A lower bound on the ³P° energy of Br²⁷⁺ from three moments of the distance between electrons

In Br²⁷⁺, N = 8 electrons move around a fixed nucleus of charge Z = 35. In atomic units their nonrelativistic Hamiltonian is H = Σ h_i + Σ 1/r_ij, with h = −½∇² − Z/r and the second sum over the 28 pairs. We bound E, the lowest energy with total spin S = 1, orbital angular momentum L = 1 and odd parity, in the continuum and not just in a basis set. H conserves those and the z components of S and L, so we fix them all. States and levels of H always mean those of this sector. Working is shown rounded, but the final bounds have been verified in interval arithmetic from the exact integrals. Bounds on E are rounded outwards, and the windows between them come from the printed numbers. Some other working uses unrounded values, so its last digits may not match, and a number printed as zero may only be small.

Shells and pairs
The levels of h are −Z²/2n², which is −612.5 for the K shell (1s) and −153.125 for the L shell (2s and 2p). Call everything orthogonal to them external, or X. There h ≥ −Z²/18 = −68.1. The lowest occupation of the shells is K²L⁶, with a one-electron energy of −(7/4)Z² = −2143.75. Its only ³P° term comes from the configuration 1s² 2s 2p⁵.

The mean of any function of r₁₂ in a pair state is a combination of the direct and exchange radial integrals F^k and G^k of its k-th Legendre component. For Z = 1 these are:
integral | r₁₂ | 1/r₁₂ | 1/r₁₂²
F⁰(1s,1s) | 35/16 | 5/8 | 2/3
F⁰(1s,2s) | 1007/162 | 17/81 | 0.09007
G⁰(1s,2s) | −896/19683 | 16/729 | 512/10935
F⁰(1s,2p) | 2549/486 | 59/243 | 0.08833
G¹(1s,2p) | −896/2187 | 112/2187 | 256/3645
F⁰(2s,2s) | 2167/256 | 77/512 | 4/105
F⁰(2s,2p) | 2001/256 | 83/512 | 17/420
G¹(2s,2p) | −837/256 | 45/512 | 3/56
F⁰(2p,2p) | 1815/256 | 93/512 | 11/210
F²(2p,2p) | −165/256 | 45/512 | 2/21

They scale as 1/Z, Z and Z². Here are the pair states at Z = 35, with the mean number of pairs that the ³P° term has in each.
pair | number | integrals | ⟨r₁₂⟩ | ⟨1/r₁₂⟩ | ⟨1/r₁₂²⟩
1s² ¹S | 1 | F⁰ | 0.06250 | 21.88 | 816.7
1s2s ¹S | 1/2 | F⁰ + G⁰ | 0.1763 | 8.114 | 167.7
1s2s ³S | 3/2 | F⁰ − G⁰ | 0.1789 | 6.578 | 52.98
1s2p ¹P° | 5/2 | F⁰ + (1/3)G¹ | 0.1460 | 9.095 | 136.9
1s2p ³P° | 15/2 | F⁰ − (1/3)G¹ | 0.1538 | 7.900 | 79.52
2s² ¹S | 0 | F⁰ | 0.2419 | 5.264 | 46.67
2s2p ¹P° | 1 | F⁰ + (1/3)G¹ | 0.1922 | 6.699 | 71.46
2s2p ³P° | 4 | F⁰ − (1/3)G¹ | 0.2545 | 4.648 | 27.71
2p² ¹S | 2/3 | F⁰ + (2/5)F² | 0.1952 | 7.588 | 110.8
2p² ³P | 6 | F⁰ − (1/5)F² | 0.2062 | 5.742 | 40.83
2p² ¹D | 10/3 | F⁰ + (1/25)F² | 0.2018 | 6.480 | 68.83
The pairs 2s² ¹S and 2p² ¹S have the same symmetry. The element between them, −G¹(2s,2p)/√3, is 0.05393 for r₁₂ and −1.776 for 1/r₁₂.

The upper bound
Summed over the pairs, the repulsion is 21.88 + (1/2)·8.114 + (3/2)·6.578 + (5/2)·9.095 + (15/2)·7.900 + 6.699 + 4·4.648 + (2/3)·7.588 + 6·5.742 + (10/3)·6.480 = 204.2, so the hydrogenic state has the energy −1939.6. With Z − q in place of Z in its orbitals, it has −(7/4)(Z² − q²) + 5.834(Z − q). That is least at q = 1.67, and gives E ≤ −1944.4. Hydrogenic orbitals with the separate charges 34.6 for 1s, 33.1 for 2s and 31.6 for 2p, made orthogonal in order of n, give E ≤ −1947.5.

A first lower bound
Bazley's inequality says that 1/r₁₂ ≥ Π(Π r₁₂ Π)⁻¹Π for any projector Π on pair states. For each pair we may choose Π according to where the other electrons are, since that commutes with everything that acts on the pair. Take Π to project on the KK, KL or LL pair states, whichever makes the number of K electrons 2. The resulting Hamiltonian conserves the occupation of the shells. With two K electrons, each pair within the K and L shells keeps a repulsion of 1/⟨r₁₂⟩. The exception is 2s² ¹S with 2p² ¹S, whose 2 × 2 matrix has to be inverted. That gives them 4.406 and 5.459, with −1.217 between them. All other pairs keep nothing.

In K²L⁶ the repulsion kept is 16.00 + (1/2)·5.672 + (3/2)·5.590 + (5/2)·6.852 + (15/2)·6.504 + 5.203 + 4·3.930 + (2/3)·5.459 + 6·4.848 + (10/3)·4.955 = 163.3, which gives an energy of −1980.5. In K²L⁵X, the K and L electrons must have spin 1/2 or 3/2. Of such terms, 1s² 2s² 2p³ ⁴S° keeps the least repulsion, 16.00 + 5.672 + 3·5.590 + (3/2)·6.852 + (9/2)·6.504 + 4.406 + (3/2)·5.203 + (9/2)·3.930 + 3·4.848 = 122.4. In the same way, each other occupation that occurs in the sector has a floor under its energy.
occupation | one-electron energy ≥ | lowest term | repulsion kept | floor
K²L⁵X | −2058.7 | 1s² 2s² 2p³ ⁴S° | 122.4 | −1936.3
K²L⁴X² | −1973.6 | 1s² 2s² 2p² with 1s² 2p⁴ ³P | 91.0 | −1882.6
KL⁷ | −1684.4 | – | 0 | −1684.4
KL⁶X | −1599.3 | – | 0 | −1599.3
KL⁵X² | −1514.2 | – | 0 | −1514.2
L⁷X | −1139.9 | – | 0 | −1139.9
L⁶X² | −1054.9 | – | 0 | −1054.9
Of the remaining occupations that symmetry doesn't rule out, K²L³X³ has the lowest floor, −1824.2.
Every floor is higher, so E ≥ −1980.5.

Spending the spare energy
The other occupations have energy to spare, and we can trade it for more repulsion in the lowest one. Write V = 1/r₁₂, W = Π(Π r₁₂ Π)⁻¹Π and Q = 1 − Π. Bazley's inequality loses Δ = ΠVΠ − W. For any operator Y, expanding (1 − r₁₂Y)†V(1 − r₁₂Y) ≥ 0 gives V ≥ Y + Y† − Y†r₁₂Y. With Y = (1 − τ)W + τVΠ, that is V ≥ ΠVΠ − (1 − τ)²Δ + τ(QVΠ + ΠVQ). The last term takes the pair out of Π, and we remove it by completing a square with any κ > 0:
V ≥ ΠVΠ − (1 − τ)²Δ − τ²σ²/κ − κQ, where σ² = ΠV²Π − (ΠVΠ)².
The best τ is Δκ/(Δκ + σ²), which recovers τΔ. In return, a pair that is outside Π now attracts with strength κ. We use this only where the other electrons' shells are those of K²L⁶ less a pair in Π, with its own κ and τ for KK, KL and LL pairs, and keep Bazley's inequality elsewhere.

For example, 1s2p ³P° has Δ = 7.900 − 1/0.1538 = 1.40 and σ² = 79.52 − 7.900² = 17.1. For small κ a class of pairs recovers about κΔ²/σ². Summed over the pairs:
pairs | Δ | σ² | Δ²/σ²
KK | 5.88 | 338 | 0.10
KL | 18.8 | 329 | 1.1
LL | 16.2 | 221 | 1.2

Each other occupation pays for every pair whose removal leaves the same shells as removing a pair from K²L⁶. Its spare energy, the height of its floor above −1980.5, has to cover both that payment and the gain in the bound.
occupation | spare energy | payment
K²L⁵X | 44.2 | 2κ_KL + 5κ_LL
K²L⁴X² | 97.8 | κ_LL
KL⁷ | 296.1 | 7κ_KK + 21κ_KL
KL⁶X | 381.1 | κ_KK + 6κ_KL
KL⁵X² | 466.2 | κ_KL
L⁷X | 840.5 | 7κ_KK
L⁶X² | 925.6 | κ_KK

The occupation with the least to spare for each payment is K²L⁵X. A unit of its spare energy buys at first 1.1/2 = 0.54 from KL pairs or 1.2/5 = 0.24 from LL pairs. It pays nothing for KK pairs, so only the other occupations limit κ_KK. We optimize the prices in several forms, to two digits, and note which occupation has the least left over.
form | κ_KK | κ_KL | κ_LL | least left over | gain
all equal | 5 | 5 | 5 | K²L⁵X | 9.0
only KK pairs | 41 | 0 | 0 | KL⁷ | 2.4
only KK and KL pairs | 0 | 13 | 0 | K²L⁵X | 8.0
only KK and LL pairs | 41 | 0 | 7.2 | K²L⁵X | 8.1
all free | 15 | 8.3 | 3.4 | K²L⁵X | 10.5

The proof
KK pairs: σ²/κ is 338/15 = 22.5, so take τ = 0.21 ≈ 5.88/(5.88 + 22.5). The loss is 0.79²·5.88 + 0.21²·22.5 = 4.66.
KL pairs: σ²/κ is 329/8.3 = 39.7, so take τ = 0.32 ≈ 18.8/(18.8 + 39.7). The loss is 0.68²·18.8 + 0.32²·39.7 = 12.7.
LL pairs: σ²/κ is 221/3.4 = 65.0, so take τ = 0.20 ≈ 16.2/(16.2 + 65.0). The loss is 0.80²·16.2 + 0.20²·65.0 = 13.0.
So K²L⁶ keeps a repulsion of 204.2 − 30.4 = 173.8, for an energy of −1970.0. After paying, the lowest other floors are −1936.3 − 2·8.3 − 5·3.4 = −1969.9 for K²L⁵X, −1684.4 − 7·15 − 21·8.3 = −1963.7 for KL⁷ and −1882.6 − 3.4 = −1886.0 for K²L⁴X².

Result
−1970.0 ≤ E ≤ −1947.5. The window of 22.5 is 11% of the hydrogenic state's repulsion, where Bazley's inequality alone left 33.0.